Adsorbed layer on the checkerboard lattice, with a hard core, V₅, V₅′ and V₆

The infinite checkerboard lattice consists of the integer points (x, y) with x + y odd, with metric R² = x² + y². Only symmetries that also keep the grid of points with x and y both even count. Each site has an occupation n = 0 or 1, and H = Σ V nᵢnⱼ, counting each pair once, with couplings labelled by symmetry class. No two particles may form a pair of class 1, 2, 2′, 3 or 4. The particles model adatoms on the bridge sites of an fcc(100) face, ignoring any lower symmetry of the substrate.

class | R² | example | pairs per site
1 | 2 | (1,0) to (0,1) | 2
2 | 4 | (−1,0) to (1,0) | 1
2′ | 4 | (0,1) to (2,1) | 1
3 | 8 | (−1,0) to (1,2) | 2
4 | 10 | (3,0) to (0,1) | 4
5 | 16 | (−3,0) to (1,0) | 1
5′ | 16 | (0,1) to (4,1) | 1
6 | 18 | (3,0) to (0,3) | 2

Bound the least energy per site E₀ at each coverage θ from 0 to close packing, for (V₅, V₅′, V₆) = (10, 10, −9), (10, 11, −4) and (5, 5, 1).

With spatial averages θ = ⟨n⟩ and P = ⟨nᵢnⱼ⟩, the energy per site is E = V₅P₅ + V₅′P₅′ + 2V₆P₆. An inequality that holds in every state of a small cluster can be averaged over all the cluster's symmetry images. That makes it a linear constraint on these moments in any configuration, periodic or not. Below, a, b, c, … are the values on a cluster's sites, in order, and brackets give the classes of their pairs. Coexisting domains of two structures attain the chord between their points (θ, E). Kanamori's method proves a chord to be E₀ by writing E minus the chord as a sum of nonnegative terms.

For (10, 10, −9), E = 10P₅ + 10P₅′ − 18P₆. A search of periodic cells suggests these structures, with moments (θ, P₅, P₅′, P₆):
I: the empty lattice; (0, 0, 0, 0); E = 0
II: particles only at (0,1), (3,4), with periods (6,0), (0,6) (18-site 3×3 cell); (1/9, 0, 0, 1/9); E = −2
III: particles only where 2x + y ≡ 1 mod 8 (8-site cell); (1/8, 0, 1/8, 0); E = 5/4

On the triangle a (−3,0), b (1,0), c (0,3) [bc excluded; ab in class 5; ac in 6], the integer N = b+c−a has ⟨N⟩ = θ and ⟨N²⟩ = 3θ − 2P₅ − 2P₆, so N(N−1) ≥ 0 gives L₁ = θ − P₅ − P₆ ≥ 0.
Chord I–II is exact, as E + 18θ = 18L₁ + 28P₅ + 10P₅′ ≥ 0.
On the 9-site cluster a (1,−2), b (0,−1), c (2,−1), d (−1,0), e (1,0), f (3,0), g (0,1), k (2,1), l (1,2) [ab, ac, ad, ae, af, ag, ak, bc, bd, be, bf, bg, bk, bl, cd, ce, cf, cg, ck, cl, de, dg, dk, dl, ef, eg, ek, el, fg, fk, fl, gk, gl, kl excluded; df in 5; al in 5′], N = a+b+c+d+e+f+g+k+l has ⟨N⟩ = 9θ and ⟨N²⟩ = 9θ + 2P₅ + 2P₅′, so (N−1)(N−2) ≥ 0 gives L₂ = 1 − 9θ + P₅ + P₅′ ≥ 0.
On a (−1,−2), b (1,−2), c (3,−2), d (0,−1), e (2,−1), f (−1,0), g (1,0), k (3,0), l (0,1), m (2,1), o (−1,2), p (1,2), r (3,2), add these lines, whose means follow the arrows:
  a + c + o + r − 4(b + d + e + f + g + k + l + m + p) → −32θ
  4fk − 2(ac + or) → 0, in class 5
  4bp − 2(ao + cr) → 0, in class 5′
  −(am + cl + dr + eo) → −4P₆
Over 43 allowed states the least sum is −4, so L₃ = 1 − 8θ − P₆ ≥ 0.
Chord II–III is exact, as E − (234θ − 28) = 10L₂ + 18L₃ ≥ 0.
Also 1/8 − θ = (1/8)L₃ + (1/8)P₆, so III is close-packed.

So at chemical potential μ the ground state has θ = 1/9 for −18 < μ < 234. A linear program at fixed θ also bounds E₀, starting from the range that the one-site moment leaves each term alone (Fréchet's inequalities). The table gives its bound at the θ of II and III as larger clusters are admitted, and the worst gap there, relative to |E| = 2 of II.

θ | 1/9 | 1/8 | gap
each term alone (Fréchet) | −2 | −9/4 | 175%
plus L on ≤ 3 sites | −2 | −9/4 | 175%
plus L on ≤ 9 sites | −2 | −1 | 113%
plus L on ≤ 13 sites | −2 | 5/4 | 0

For (10, 11, −4), E = 10P₅ + 11P₅′ − 8P₆. The candidates are:
I: θ = 0, E = 0
II: θ = 1/9, E = −8/9
IV: particles only where 2x + y ≡ 0 mod 8 (8-site cell); (1/8, 1/8, 0, 0); E = 5/4

Chord I–II is exact, as E + 8θ = 8L₁ + 18P₅ + 11P₅′ ≥ 0.
Chord II–IV is exact, as E − (154θ − 18) = 10L₂ + 8L₃ + P₅′ ≥ 0.
So θ = 1/9 for −8 < μ < 154. At θ = 1/8 the linear program's bound, with Fréchet's inequalities always kept, drops from 5/4 to 0 without L₂ and 3/8 without L₃. No other single L matters there.

For (5, 5, 1), E = 5P₅ + 5P₅′ + 2P₆. The candidates are:
I: θ = 0, E = 0
V: particles only where 2x − y ≡ 0 mod 10 (10-site √5×√5 cell); (1/10, 0, 0, 0); E = 0
VI: particles only where 2x − y ≡ 0 mod 9 (18-site cell); (1/9, 0, 0, 1/18); E = 1/9
III: θ = 1/8, E = 5/8

Chord I–V is exact, as E = 5P₅ + 5P₅′ + 2P₆ ≥ 0.
On a (−1,−2), b (1,−2), c (−2,−1), d (0,−1), e (2,−1), f (−1,0), g (1,0), k (3,0), l (−2,1), m (0,1), o (2,1), p (−1,2), r (1,2), s (0,3), add:
  a + c − (b + d + e + f + g + k + l + m + o + p + r + s) → −10θ
  ds + fk → 2P₅
  br + lo → 2P₅′
  2ks + bl + ep − (ao + cr) → 2P₆
  es + kp − (ak + cs) → 0, in a further class 7, with R² = 20
  bp + el − (ar + co) → 0, in a further class 7′, with R² = 20
  bs + kl − (as + ck) → 0, in a further class 8, with R² = 26
Over 42 allowed states the least sum is −1, so L₄ = 1 − 10θ + 2P₅ + 2P₅′ + 2P₆ ≥ 0.
Chord V–VI is exact, as E − (10θ − 1) = L₄ + 3P₅ + 3P₅′ ≥ 0.
Chord VI–III is exact, as E − (37θ − 4) = 3L₂ + L₄ ≥ 0.
So θ = 1/10 for 0 < μ < 10 and θ = 1/9 for 10 < μ < 37.

The searches whose results were kept took 0.2 s, with candidate clusters and inequalities already listed.